Anticommutation bounds for Ising bonds with mixed axes on an 8-site fragment of the face-centred cubic lattice

With Pauli matrices X, Y, Z on 8 sites, H is the sum of
−XᵢXⱼ on i–j = 1–3, 1–5, 1–7, 3–5, 3–8, 5–7, 5–8, 7–8
−ZᵢZⱼ on i–j = 1–6, 2–4, 2–6, 3–6, 4–6, 6–7, 6–8
Bound its lowest eigenvalue E₀.

Bounds, including those on the stars' eigenvalues, are rounded outwards (lower ones down, upper ones up). Percentages come from the printed bounds.

The 15 terms alone give E₀ ≥ −15×1 = −15. If strings P anticommute in pairs, (Σ cP)² = Σ c². Split H into such groups, and add up their minima:
  −X₁X₅ − Z₁Z₆ ≥ −√2
  −X₃X₅ − Z₃Z₆ ≥ −√2
  −X₅X₇ − Z₆Z₇ ≥ −√2
  −X₅X₈ − Z₆Z₈ ≥ −√2
  the 7 terms left, one by one, ≥ −7
So E₀ ≥ −7×1 − 4×√2 ≥ −12.657.

Halving some terms between two groups does better:
  −X₁X₃ − 0.5Z₃Z₆ ≥ −√1.25
  −X₁X₅ − 0.5Z₁Z₆ ≥ −√1.25
  −X₁X₇ − 0.5Z₁Z₆ ≥ −√1.25
  −X₃X₅ − 0.5Z₃Z₆ ≥ −√1.25
  −X₃X₈ − 0.5Z₆Z₈ ≥ −√1.25
  −X₅X₇ − 0.5Z₆Z₇ ≥ −√1.25
  −X₅X₈ − 0.5Z₆Z₈ ≥ −√1.25
  −X₇X₈ − 0.5Z₆Z₇ ≥ −√1.25
  −Z₂Z₄ ≥ −1
  −Z₂Z₆ ≥ −1
  −Z₄Z₆ ≥ −1
So E₀ ≥ −8×√1.25 − 3×1 ≥ −11.945.

Or split H into stars, each with half of each of one site's bonds. Their lowest eigenvalues are at least −1.582 for {1,3,7,8}, −1 for {2,4}, −2 for {5} and −3 for {6}, so E₀ ≥ −13.328.

From above, take a stabilizer state with X₁X₃ = X₁X₅ = X₁X₇ = X₃X₈ = Z₂Z₄ = Z₂Z₆ = +1. Then X₃X₅ = X₁X₃·X₁X₅ = +1, X₅X₇ = X₁X₅·X₁X₇ = +1, X₅X₈ = X₁X₃·X₁X₅·X₃X₈ = +1, X₇X₈ = X₁X₃·X₁X₇·X₃X₈ = +1 and Z₄Z₆ = Z₂Z₄·Z₂Z₆ = +1. The other 4 terms average 0, as each anticommutes with one of these (Z₁Z₆ with X₁X₃, Z₃Z₆ with X₁X₃, Z₆Z₇ with X₁X₇, Z₆Z₈ with X₃X₈). So E₀ ≤ −11×1 = −11.

Diagonalization certifies −11.66596 ≤ E₀ ≤ −11.66595. Relative to that upper bound, the groups are 2.4% off, the stars 14% and the stabilizer state 5.7%. A moment bound minimizes ⟨H⟩ requiring only ⟨O†O⟩ ≥ 0, for O in the span of 1 and:
  the 24 single Paulis (11 moments after symmetry): no gain over −15
  the 15 terms, knowing only which anticommute (Lovász): E₀ ≥ −11.945, 2.4% off
  the terms, with their true products (19 moments): E₀ ≥ −11.750, 0.72% off
  + all strings on a site or bond (41 moments): E₀ ≥ −11.66606, <0.001% off
  + products of touching terms (51 moments, 0.1 s): E₀ ≥ −11.66596, <0.001% off
  + products of any two terms (76 moments, 0.2 s): E₀ ≥ −11.66596, <0.001% off

Uncertified means of each type of term:
term | Lovász | last relaxation | a ground state
XX | 0.894 | 0.917 | 0.917
ZZ | 0.684 | 0.618 | 0.618